Ising chain, with J₁, J₃, J₄, K, L and h

An infinite chain has spins σ = ±1. The energy is the sum over i of w = J₁σᵢ₋₁σᵢ + J₃σᵢ₋₃σᵢ + J₄σᵢ₋₄σᵢ + Kσᵢ₋₄σᵢ₋₂σᵢ + Lσᵢ₋₄σᵢ₋₃σᵢ₋₁σᵢ − hσᵢ. Bound the least energy per site, E₀, over all sequences, for (J₁, J₃, J₄, K, L, h) = (1, 1, 2, 2, 1, 2) and (4, 3, −3, 4, 2, 12).

A sequence is a walk v → v′ on 16 states, the last four symbols, and w(x) is the cost of appending x. For any function u, u(v′) − u(v) telescopes, so E₀ ≥ min [w + u(v′) − u(v)] over all steps. Any cycle's mean cost is an upper bound, and the best u reaches the minimum mean cycle.

For (1, 1, 2, 2, 1, 2), no step is cheaper than appending + to −−+−, so E₀ ≥ −1 − 1 − 2 − 2 − 1 − 2 = −9. Let fₖ(v) = min [w + fₖ₋₁(v′)], with f₀ = 0, be the least cost of k steps from v.

v | w(+) | w(−) | f₁ | f₂ | f₃ | f₄ | f₅
++++ | 5 | −5 | −5 | −6 | −9 | −12 | −17
+++− | 1 | −1 | −1 | −4 | −7 | −12 | −17
++−+ | 1 | −1 | −1 | −2 | −5 | −8 | −11
++−− | −3 | 3 | −3 | −6 | −11 | −16 | −21
+−++ | 1 | −1 | −1 | −6 | −9 | −10 | −13
+−+− | 1 | −1 | −1 | −2 | −5 | −10 | −15
+−−+ | −3 | 3 | −3 | −8 | −13 | −18 | −19
+−−− | −3 | 3 | −3 | −4 | −11 | −14 | −19
−+++ | −5 | 5 | −5 | −10 | −11 | −14 | −17
−++− | −5 | 5 | −5 | −6 | −7 | −10 | −13
−+−+ | −1 | 1 | −1 | −2 | −7 | −10 | −11
−+−− | −1 | 1 | −1 | −4 | −9 | −14 | −19
−−++ | −5 | 5 | −5 | −10 | −15 | −16 | −19
−−+− | −9 | 9 | −9 | −10 | −11 | −16 | −19
−−−+ | −1 | 1 | −1 | −8 | −11 | −16 | −17
−−−− | −5 | 5 | −5 | −6 | −13 | −16 | −21

Cutting the walk into free pieces of k steps gives E₀ ≥ min fₖ/k = −9, −5, −5, −9/2, −21/5. Karp's algorithm finds the cycle (++++−−), which gives E₀ ≤ −11/3, leaving gaps of 62%, 15%, 15%, 9.6%, 6.2%. Gaps are relative to the full range of the energy per site, from the minimum to the maximum mean cycle, 26/3. Take u = min [fₖ + (11/3)k] over k = 0 to 5. Then no excess Δ = w + u(v′) − u(v) + 11/3 is negative:

v | u | Δ(+) | Δ(−)
++++ | −4/3 | 26/3 | 0
+++− | 0 | 14/3 | 0
++−+ | 0 | 14/3 | 8/3
++−− | −8/3 | 0 | 26/3
+−++ | 0 | 2 | 4/3
+−+− | 0 | 14/3 | 2
+−−+ | −10/3 | 0 | 14/3
+−−− | −2/3 | 0 | 14/3
−+++ | −8/3 | 0 | 34/3
−++− | −4/3 | 0 | 22/3
−+−+ | 0 | 8/3 | 14/3
−+−− | −2/3 | 0 | 14/3
−−++ | −4 | 0 | 34/3
−−+− | −16/3 | 0 | 52/3
−−−+ | −4/3 | 0 | 2/3
−−−− | −8/3 | 0 | 26/3

Δ vanishes along ++−− → +−−+ → −−++ → −+++ → ++++ → +++− → ++−−, which repeats (++++−−), so E₀ = (J₁ − J₃ − J₄ − 3K − L − h)/3 = −11/3. No other cycle ties. A cheapest fault, …(++++−−) +++++−− (++++−−)…, pays 26/3 on ++++ → ++++. Now vary J₃ alone. As E₀ is concave, certificates at the crossings and limits (not shown) prove the whole table.

a ground state | E₀ | range
(++−) | (3J₃ − 8)/3 | J₃ ≤ −1/2
(++++−−) | (−10 − J₃)/3 | −1/2 ≤ J₃ ≤ 17/4
(++++−−−) | (−12 − 5J₃)/7 | 17/4 ≤ J₃ ≤ 25/3
(+++−−−) | (2 − 3J₃)/3 | J₃ ≥ 25/3

For (4, 3, −3, 4, 2, 12), no step is cheaper than appending + to +−−−, so E₀ ≥ −4 − 3 − 3 − 4 + 2 − 12 = −24.

v | w(+) | w(−) | f₁ | f₂ | f₃ | f₄
++++ | −2 | 2 | −2 | −12 | −22 | −34
+++− | −14 | 14 | −14 | −24 | −36 | −44
++−+ | −10 | 10 | −10 | −22 | −30 | −32
++−− | −22 | 22 | −22 | −42 | −52 | −60
+−++ | −12 | 12 | −12 | −20 | −22 | −32
+−+− | −16 | 16 | −16 | −16 | −32 | −36
+−−+ | −20 | 20 | −20 | −30 | −38 | −40
+−−− | −24 | 24 | −24 | −26 | −44 | −44
−+++ | −8 | 8 | −8 | −10 | −20 | −30
−++− | −12 | 12 | −12 | −22 | −34 | −42
−+−+ | 0 | 0 | 0 | −16 | −20 | −32
−+−− | −4 | 4 | −4 | −24 | −34 | −42
−−++ | −10 | 10 | −10 | −18 | −20 | −30
−−+− | −22 | 22 | −22 | −22 | −38 | −42
−−−+ | −2 | 2 | −2 | −20 | −20 | −36
−−−− | −14 | 14 | −14 | −16 | −34 | −34

So E₀ ≥ min fₖ/k = −24, −21, −52/3, −15. Karp's algorithm finds the cycle (++++−), which gives E₀ ≤ −42/5, leaving gaps of 70%, 56%, 40%, 29%. Gaps are relative to the full range, 112/5. Take u = min [fₖ + (42/5)k] over k = 0 to 4. Then no excess Δ = w + u(v′) − u(v) + 42/5 is negative:

v | u | Δ(+) | Δ(−)
++++ | −2/5 | 32/5 | 0
+++− | −54/5 | 0 | 32/5
++−+ | −26/5 | 0 | 16
++−− | −134/5 | 0 | 192/5
+−++ | −18/5 | 0 | 76/5
+−+− | −38/5 | 0 | 116/5
+−−+ | −66/5 | 0 | 28
+−−− | −94/5 | 0 | 212/5
−+++ | 0 | 0 | 28/5
−++− | −44/5 | 0 | 12/5
−+−+ | 0 | 24/5 | 4/5
−+−− | −44/5 | 0 | 12/5
−−++ | −8/5 | 0 | 56/5
−−+− | −68/5 | 0 | 176/5
−−−+ | −16/5 | 8 | 0
−−−− | −44/5 | 0 | 112/5

Δ vanishes along +++− → ++−+ → +−++ → −+++ → ++++ → +++−, which repeats (++++−), so E₀ = (J₁ + J₃ + J₄ − K − 3L − 3h)/5 = −42/5. No other cycle ties. A cheapest fault, …(++++−) +++− (++++−)…, pays 28/5 on −+++ → +++−. Now vary h ≥ 0 alone.

a ground state | E₀ | range
(+−) | −8 | 0 ≤ h ≤ 34/3
(++++−) | (−6 − 3h)/5 | 34/3 ≤ h ≤ 28
(+) | 10 − h | h ≥ 28